When does the finite-range well r(1 − r³) first bind in the s wave? Pointwise and averaged bounds

Take H = −∇² − g v(r) (ħ = 1, mass ½) in the continuum in three dimensions, with v(r) = r(1 − r³) for r < 1 and v = 0 beyond. Bound states with ℓ = 0 appear at g = g₁, g₂, …. Write the radial function at zero energy as f, and bound g₁ by iterating from f₀ = 1. Compare the start 1 − r/2, and the case of ℓ = 1.

Bounds are rounded outwards (lower ones down, upper ones up), and Temple's parameter ρ is rounded down. Errors and gaps come from the printed numbers.

Let h = Gf be the bounded solution of −h″ − 2h′/r = v f on r ≤ 1 with h′(1) = −h(1), which joins on to the radial function 1/r outside. G has a positive kernel and eigenvalues 1/gⱼ, so g₁ lies between the extremes of f/Gf for any positive f (Collatz–Wielandt). Put fₙ₊₁ = Gfₙ.

v f₀ = r − r⁴
f₁ = 1/6 − r³/12 + r⁶/42
f₀/f₁ has its minimum 1/(1/6) = 6 at r = 0, and has its maximum 1/(3/28) = 28/3 ≈ 9.3333 at r = 1. Indeed f₀ − 6f₁ = r³(7 − 2r³)/14 ≥ 0.
v f₁ = r/6 − r⁴/4 + 3r⁷/28 − r¹⁰/42
f₂ = 1/42 − r³/72 + r⁶/168 − r⁹/840 + r¹²/6552
f₁/f₂ has its minimum (1/6)/(1/42) = 7 at r = 0, and has its maximum (3/28)/(27/1820) = 65/9 ≈ 7.2222 at r = 1.
v f₂ = r/42 − 19r⁴/504 + 5r⁷/252 − r¹⁰/140 + 11r¹³/8190 − r¹⁶/6552
f₃ = 9859/2948400 − r³/504 + 19r⁶/21168 − r⁹/4536 + r¹²/21840 − 11r¹⁵/1965600 + r¹⁸/2240784
f₂/f₃ has its minimum (1/42)/(9859/2948400) = 70200/9859 ≈ 7.1204 at r = 0, and has its maximum (27/1820)/(4023/1936480) = 1064/149 ≈ 7.1409 at r = 1.

G is symmetric, so aᵢ₊ⱼ = ∫₀¹ r² v fᵢ fⱼ dr depends only on i + j, and each aₖ/aₖ₊₁ is a Rayleigh quotient above g₁.
a₀ = 1/4 − 1/7 = 3/28 ≈ 0.1071429
a₁ = 1/24 − 1/28 + 3/280 − 1/546 = 27/1820 ≈ 0.01483516, a₀/a₁ = 65/9 ≈ 7.222222
a₂ = 1/168 − 19/3528 + 1/504 − 1/1820 + 11/131040 − 1/124488 = 4023/1936480 ≈ 0.002077481, a₁/a₂ = 1064/149 ≈ 7.140940
a₃ = 248103/852051200 ≈ 0.0002911832, a₂/a₃ = 65560/9189 ≈ 7.134617
a₄ ≈ 0.00004081588, a₃/a₄ ≈ 7.134067

Temple's inequality needs a number ρ ≤ g₂. Here Tr G = ∫₀¹ r v dr = 1/6 ≈ 0.16667, so g₁ ≤ a₁/a₂ ≤ 7.141 gives g₂ ≥ 1/(1/6 − 1/7.141) ≥ 37.5. With ρ = 37.5, g₁ ≥ (ρaₖ₊₁ − aₖ)/(ρaₖ₊₂ − aₖ₊₁) if the numerator is positive, and k = 0 gives about 0.449176/0.0630704. The row for fₙ gives the extremes of fₙ₋₁/fₙ, and then Temple's lower and Rayleigh's upper bound from the unrounded moments up to a₂ₙ, each pair with its relative gap.

iterate | least ratio | greatest | gap/g₁ | Temple | Rayleigh | gap/g₁
f₁ | 6.00 | 9.34 | 47% | 7.121 | 7.1410 | 0.28%
f₂ | 7.00 | 7.223 | 3.1% | 7.133937 | 7.134067 | 0.0018%
f₃ | 7.120 | 7.1410 | 0.29% | 7.13401180 | 7.13401287 | 0.000015%

A validated node count gives 7.134012411 < g₁ < 7.134012412, and g₂ ≈ 78.29. Measured from the middle of that interval, the last step divided the least ratio's error by 9.6 and Rayleigh's by 120. Knowing g₂ ≥ 78.2 would raise Temple's bound at f₂ to 7.13401152, and cut its error from 0.0011% to 0.000012%.

Starting instead from f₀ = 1 − r/2:
v f₀ = r − r²/2 − r⁴ + r⁵/2
f₁ = 19/168 − r³/12 + r⁴/40 + r⁶/42 − r⁷/112
f₀/f₁ has an interior minimum just above 7.02 at r ≈ 0.70, and has its maximum 1/(19/168) = 168/19 ≈ 8.8421 at r = 0.
v f₁ = 19r/168 − 11r⁴/56 + r⁵/40 + 3r⁷/28 − 19r⁸/560 − r¹⁰/42 + r¹¹/112
f₂ = 3439/218400 − 19r³/2016 + 11r⁶/2352 − r⁷/2240 − r⁹/840 + 19r¹⁰/61600 + r¹²/6552 − r¹³/20384
f₁/f₂ has an interior minimum just above 7.1252 at r ≈ 0.84, and has its maximum (19/168)/(3439/218400) = 1300/181 ≈ 7.1823 at r = 0.
a₀ = 1/4 − 1/5 + 1/24 − 1/7 + 1/8 − 1/36 = 29/630 ≈ 0.04603175
a₁ = 130129/20180160 ≈ 0.006448363, a₀/a₁ = 928928/130129 ≈ 7.138516
a₂ ≈ 0.0009038541, a₁/a₂ ≈ 7.134297
So a₁/a₂ gives g₁ ≤ 7.13430, an error of 0.0040% instead of 0.098%, and f₁/f₂ lies between 7.1252 and 7.183, a gap of 0.81% instead of 3.1%.

For ℓ = 1, the radial function is r f, −h″ − 4h′/r = v f with h′(1) = −3h(1), and aᵢ₊ⱼ = ∫₀¹ r⁴ v fᵢ fⱼ dr. From f₀ = 1:
v f₀ = r − r⁴
f₁ = 1/18 − r³/18 + r⁶/54
f₀/f₁ has its minimum 1/(1/18) = 18 at r = 0, and has its maximum 1/(1/54) = 54 at r = 1. Indeed f₀ − 18f₁ = r³(3 − r³)/3 ≥ 0.
v f₁ = r/18 − r⁴/9 + 2r⁷/27 − r¹⁰/54
f₂ = 13/5832 − r³/324 + r⁶/486 − r⁹/1458 + r¹²/9720
f₁/f₂ has its minimum (1/18)/(13/5832) = 324/13 ≈ 24.923 at r = 0, and has its maximum (1/54)/(1/1620) = 30 at r = 1.
a₀ = 1/6 − 1/9 = 1/18 ≈ 0.05555556
a₁ = 1/108 − 1/81 + 1/162 − 1/810 = 1/540 ≈ 0.001851852, a₀/a₁ = 30
a₂ = 13/34992 − 31/52488 + 5/11664 − 2/10935 + 23/524880 − 1/204120 = 241/3674160 ≈ 0.00006559322, a₁/a₂ = 6804/241 ≈ 28.23237
a₃ = 233/99202320 ≈ 2.348735×10⁻⁶, a₂/a₃ = 6507/233 ≈ 27.92704
a₄ ≈ 8.429061×10⁻⁸, a₃/a₄ = 41520600/1490077 ≈ 27.86473
Tr G = 1/18 ≈ 0.055556 and g₁ ≤ a₁/a₂ ≤ 28.24 allow ρ = 49.6. Temple's quotient at f₂ is about 0.0000509041/(1.83208×10⁻⁶), so the moments give 27.784 ≤ g₁ ≤ 27.865, while f₁/f₂ lies between 24.9 and 30.0. These gaps are 0.29% and 18% of the node count's g₁ ≈ 27.85.